Sharing out the kinetic energy in H₁₁¹⁰⁺ as a capped pentagonal antiprism

Nuclei 1–5 (charge 1) are at height z = 0.3, 0.425 from the z axis, at azimuths 0°, 72°, …, 288°; nuclei 6–10 (charge 1) are at height z = −0.3, 0.425 from the z axis, at azimuths 36°, 108°, …, 324°; nucleus 11 (charge 1) is at (0,0,0.8). They are held fixed. An electron in ℝ³, at distances r₁, …, r₁₁ from them, has H = −½Δ − 1/r₁ − … − 1/r₁₁ in atomic units. How well do fragments of fewer than 11 nuclei bound its ground energy E from below?

Bounds are rounded outwards (lower ones down, upper ones up). Gaps, and the percentages of them closed, come from the printed bounds.

The point group C₅v makes the sites within {1–5} and {6–10} equivalent. The distances are
site | to 1–5 | to 6–10 | to 11
1 | 0.4996 (×2), 0.808 (×2) | 0.655 (×2), 0.913 (×2), 1.04 | 0.656
6 | 0.655 (×2), 0.913 (×2), 1.04 | 0.4996 (×2), 0.808 (×2) | 1.18
11 | 0.656 (×5) | 1.18 (×5) | –

If H is an average of Hamiltonians with charges on fewer sites, E is at least the average of their ground energies, since H's ground state is a trial state for each of these fragments. If each fragment's weight is shared among its images under C₅v, it's enough to match the total charges 5 on {1–5}, 5 on {6–10} and 1 on {11}. Single atoms do best with charge 11 each and the weights 5/11, 5/11 and 1/11, which gives E ≥ −60.5. For more sites, a search with linear programs picks weights, and charges in steps of 0.5. Beyond pairs it skips some sets of sites, favouring the most spread out. Pairs are certified in spheroidal coordinates, larger fragments by Birman–Schwinger.

With nearest-neighbour pairs:
−½Δ − 5.5/r₁ − 5.5/r₂ (sites 0.4996 apart) ≥ −28.74, weight 4/11
−½Δ − 5.5/r₁ − 5.5/r₁₁ (sites 0.656 apart) ≥ −25.25, weight 2/11
−½Δ − 5.5/r₆ − 5.5/r₇ (sites 0.4996 apart) ≥ −28.74, weight 5/11
The charges add up: (4/11)(11) + (2/11)(5.5) = 5 on {1–5}; (5/11)(11) = 5 on {6–10}; (2/11)(5.5) = 1 on {11}. So E ≥ −(4/11)(28.74) − (2/11)(25.25) − (5/11)(28.74) ≥ −28.11.

With all pairs:
−½Δ − 5.5/r₁ − 5.5/r₃ (sites 0.808 apart) ≥ −23.00, weight 1/11
−½Δ − 5.5/r₁ − 5.5/r₈ (sites 1.04 apart) ≥ −20.86, weight 8/11
−½Δ − 5.5/r₆ − 5.5/r₁₁ (sites 1.18 apart) ≥ −20.05, weight 2/11
The charges add up: (1/11)(11) + (8/11)(5.5) = 5 on {1–5}; (8/11)(5.5) + (2/11)(5.5) = 5 on {6–10}; (2/11)(5.5) = 1 on {11}. So E ≥ −(1/11)(23.00) − (8/11)(20.86) − (2/11)(20.05) ≥ −20.91.

With triples:
−½Δ − 3.5/r₁ − 3.5/r₃ − 4/r₉ (sites 0.808, 0.913, 0.913 apart) ≥ −17.06, weight 2/3
−½Δ − 4/r₁ − 3.5/r₇ − 3.5/r₉ (sites 0.913, 0.913, 0.808 apart) ≥ −17.06, weight 1/12
−½Δ − 3.5/r₆ − 3.5/r₈ − 4/r₁₁ (sites 0.808, 1.18, 1.18 apart) ≥ −15.29, weight 1/4
The charges add up: (2/3)(7) + (1/12)(4) = 5 on {1–5}; (2/3)(4) + (1/12)(7) + (1/4)(7) = 5 on {6–10}; (1/4)(4) = 1 on {11}. So E ≥ −(2/3)(17.06) − (1/12)(17.06) − (1/4)(15.29) ≥ −16.62.

With quadruples:
−½Δ − 2.5/r₁ − 3/r₃ − 2/r₆ − 3/r₉ (sites 0.808, 0.655, 0.913, 0.913, 0.913, 0.808 apart) ≥ −15.12, weight 22/41
−½Δ − 3/r₁ − 3.5/r₃ − 2.5/r₆ − 3/r₉ ≥ −18.03, weight 3/41
−½Δ − 3/r₁ − 3/r₃ − 3.5/r₉ − 2/r₁₁ (sites 0.808, 0.913, 0.656, 0.913, 0.656, 1.18 apart) ≥ −16.94, weight 7/41
−½Δ − 2.5/r₁ − 3/r₇ − 3/r₉ − 3/r₁₁ (sites 0.913, 0.913, 0.656, 0.808, 1.18, 1.18 apart) ≥ −15.70, weight 9/41
The charges add up: (22/41)(5.5) + (3/41)(6.5) + (7/41)(6) + (9/41)(2.5) = 5 on {1–5}; (22/41)(5) + (3/41)(5.5) + (7/41)(3.5) + (9/41)(6) = 5 on {6–10}; (7/41)(2) + (9/41)(3) = 1 on {11}. So E ≥ −(22/41)(15.12) − (3/41)(18.03) − (7/41)(16.94) − (9/41)(15.70) ≥ −15.78.

All 11 nuclei together, with 14 Sturmian shells each, give −14.9267 ≤ E ≤ −14.9241 in 2.3 s. Gaps are measured from −14.9241.
fragments | site sets tried | lower | gap/(−E) | previous gap closed | added time
atoms | 3 | −60.5 | 305% | – | –
nearest-neighbour pairs | 3 | −28.11 | 88% | 71% | 0.1 s
all pairs | 9 | −20.91 | 40% | 55% | 0.4 s
triples | 8 | −16.62 | 11% | 72% | 29 s
quadruples | 7 | −15.78 | 5.7% | 50% | 25 s

By weight, the chosen pairs are 1.04 apart, against 0.784 over all 55 pairs. Searching again without one pair and its equivalents takes −20.91 to −21.86 for {6,11}, −21.66 for {1,8} and −21.19 for {1,3}. The pair bound lets each fragment choose its own state, with these uncertified moments:
state | ⟨−½Δ⟩ | ⟨1/r⟩ at 1–5 | ⟨1/r⟩ at 6–10 | ⟨1/r⟩ at 11
{1,3}, charges 5.5, 5.5 | 13.2 | 3.29 | – | –
{1,8}, charges 5.5, 5.5 | 13.7 | 3.14 | 3.14 | –
{6,11}, charges 5.5, 5.5 | 14.1 | – | 3.11 | 3.11
all 11 | 3.5 | 1.79 | 1.63 | 1.36
On average they pay 13.7 of kinetic energy for 34.6 of attraction, where the real state pays 3.5 for 18.4.